Lehmann's bounds on three ¹A₁ levels of He₃⁴⁺ beside a charge −1/2 (regular tetrahedron, R = 1.25 bohr)

Two electrons move in the continuum around fixed point charges: He(1), He(2), He(3) and X form a regular tetrahedron of edge R, where R = 1.25. In atomic units Ĥ = h₁ + h₂ + 1/r₁₂, with h = −∇²/2 − 2/r_He(1) − 2/r_He(2) − 2/r_He(3) + (1/2)/r_X. Energies omit the Coulomb energy among the centres, −3·1/1.25 + 3·4/1.25 = 7.2. The point group is C3v, with He(1) at (0.36, 0.63, −0.08), He(2) at (0.36, −0.63, −0.08), He(3) at (−0.72, 0, −0.08) and X at (0, 0, 0.94). In the sector ¹A₁ (totally symmetric), the levels are E₀ ≤ E₁ ≤ …, with each multiplet counted once. Enclose the lowest few together.

Energy bounds are rounded outwards (lower ones and ρ down, upper ones up), and certified gaps are rounded up. Heights above E₀ and their percentages come from the printed bounds.

The states of h below −1.25 are counted by the eigenvalues above 1 of its Birman–Schwinger kernel. Expanding that in 1540 Sturmians, with a bound on the rest, shows that eigenvalue number 14 is at most 0.949, so there are only 13: 5×a₁ + 4×e. Gaussian orbitals |i⟩ approximate those, and 3×a₁ + 3×e more, marked °, allow for correlation. Bounds on their residuals prove h ≥ Σ eᵢ|i⟩⟨i| − 1.25(1 − P), where P projects on all 22. These are the main ones used below, with their radius about the centre of |charge|, their mean inverse distance from each kind of centre (which shows where they sit) and their e:

orbital | √⟨r²⟩ | ⟨1/r_He(1)⟩ | ⟨1/r_X⟩ | e
1a₁ | 0.855 | 1.34 | 0.85 | −5.535
1e | 1.10 | 1.27 | 0.74 | −3.914
2a₁ | 1.49 | 0.77 | 0.77 | −2.590
3a₁ | 2.03 | 0.63 | 0.55 | −2.150
4a₁ | 2.2 | 0.54 | 0.65 | −1.532
5a₁ | 3.1 | 0.42 | 0.41 | −1.313
6a₁° | 2.0 | 0.83 | 0.63 | −1.017

Without repulsion a configuration has its bare energy, the sum of its e. A state with an electron outside P is only known to lie above −5.535 − 1.25 = −6.785, a ceiling on every bound from these orbitals. Bazley's projection restores part of the repulsion: by Cauchy–Schwarz, 1/r₁₂ is at least the operator that is (Q r₁₂ Q)⁻¹ on a set Q of configurations and 0 elsewhere, so that replacement lowers every level.

Alone in Q, a configuration is lifted by 1/⟨r₁₂⟩, which is less than its true ⟨1/r₁₂⟩, while the others stay at their bare energies. The lowest few are:

sector | configuration | bare | ⟨r₁₂⟩ | bare + 1/⟨r₁₂⟩ | ⟨1/r₁₂⟩
¹A₁ | (1a₁)² | −5.535 − 5.535 = −11.070 | 1.100 | −10.16 | 1.18
¹A₁ | 1a₁ 2a₁ | −5.535 − 2.590 = −8.125 | 1.475 | −7.45 | 0.872
¹A₁ | (1e)² | −3.914 − 3.914 = −7.828 | 1.282 | −7.05 | 1.17
¹A₁ | 1a₁ 3a₁ | −5.535 − 2.150 = −7.685 | 2.024 | −7.19 | 0.682
¹A₁ | 1a₁ 4a₁ | −5.535 − 1.532 = −7.067 | 2.232 | −6.62 | 0.555
¹A₁ | 1a₁ 5a₁ | −5.535 − 1.313 = −6.848 | 3.024 | −6.52 | 0.443
¹A₁ | 1a₁ 6a₁° | −5.535 − 1.017 = −6.552 | 1.867 | −6.02 | 0.902

That projection supplies a ρ ≤ Eₙ. Take the lowest n Ritz functions ψ of K correlated Gaussians, with upper bounds λ and residuals r = (Ĥ − λ)ψ. If their matrix of (Ĥ − x)(Ĥ − ρ) has k negative eigenvalues, then at least k levels lie between x and ρ, so Eₙ₋ₖ > x. That is Lehmann's bound. Even with half its kinetic energy, h is certified to stay above −7.7. So with T the electrons' kinetic energy and any s > 0, Ĥ + c ≥ (T + s)/2 for c = 15.4 + s/2. Dividing the product by Ĥ + c gives a weighted bound, in which (ρ + c)μ takes the place of ‖r‖² when x is near λ, for a certified μ ≥ 2⟨r|(T + s)⁻¹|r⟩. For comparison, "one by one" estimates the gap from applying that to single functions from the top down, each taking as its ρ the better of the result for the level above and Bazley's bound on it.

¹A₁ has 8·9/2 (a₁⊗a₁) + 7·8/2 (e⊗e) = 64 configurations. With Q made from the lowest orbitals:

orbitals | size of Q | E₀ ≥ | E₁ ≥ | E₂ ≥ | E₃ ≥
1 | 1 | −10.161 | −8.125 | −7.828 | −7.685
3 | 2 | −10.114 | −8.125 | −7.685 | −7.067
4 | 4 | −10.110 | −7.685 | −7.447 | −7.067
5 | 7 | −10.088 | −7.446 | −7.173 | −7.067
9 | 12 | −10.084 | −7.438 | −7.164 | −7.067
13 | 25 | −10.080 | −7.411 | −7.155 | −6.928
18 | 42 | −10.048 | −7.398 | −7.116 | −6.885
22 | 64 | −10.025 | −7.367 | −7.100 | −6.842

Take n = 3, ρ = −6.842, s = 5 and c = 17.9. In brackets is each Ritz value's gap to its weighted lower bound, with both rounded outwards:

K | λ₀ | λ₁ | λ₂ | seconds
6 | −9.879 (3.095) | −7.209 (3.267) | −6.962 (3.346) | 0.7
12 | −9.945 (0.187) | −7.303 (1.855) | −7.029 (1.469) | 1.6
24 | −9.972 (0.048) | −7.328 (0.448) | −7.060 (0.662) | 4.6
48 | −9.9777 (0.0097) | −7.335 (0.119) | −7.067 (0.180) | 13
96 | −9.9786 (0.0021) | −7.337 (0.025) | −7.069 (0.036) | 42
192 | −9.97887 (0.00030) | −7.3381 (0.0038) | −7.0697 (0.0054) | 160

At K = 192, the certified gaps compare with the estimates from the matrix's diagonal alone:

level | ‖r‖²/(ρ − λ) | unweighted gap | μ(ρ + c)/(ρ − λ) | weighted gap | one by one
E₀ | 0.339/3.13687 ≈ 0.11 | 0.12 | 8.19×10⁻⁵·11.058/3.13687 ≈ 0.00029 | 0.00030 | 0.00033
E₁ | 0.347/0.4961 ≈ 0.70 | 1.4 | 0.000167·11.058/0.4961 ≈ 0.0037 | 0.0038 | 0.0069
E₂ | 0.370/0.2277 ≈ 1.6 | 0.97 | 0.000110·11.058/0.2277 ≈ 0.0053 | 0.0054 | 0.0053

level | leading configurations (uncertified) | best enclosure | height above E₀
E₀ | (1a₁)² 98% | [−9.97917, −9.97887] | —
E₁ | 1a₁ 2a₁ 95% | [−7.3419, −7.3381] | [2.63697, 2.64107] (±0.078%)
E₂ | 1a₁ 3a₁ 96% | [−7.0751, −7.0697] | [2.90377, 2.90947] (±0.098%)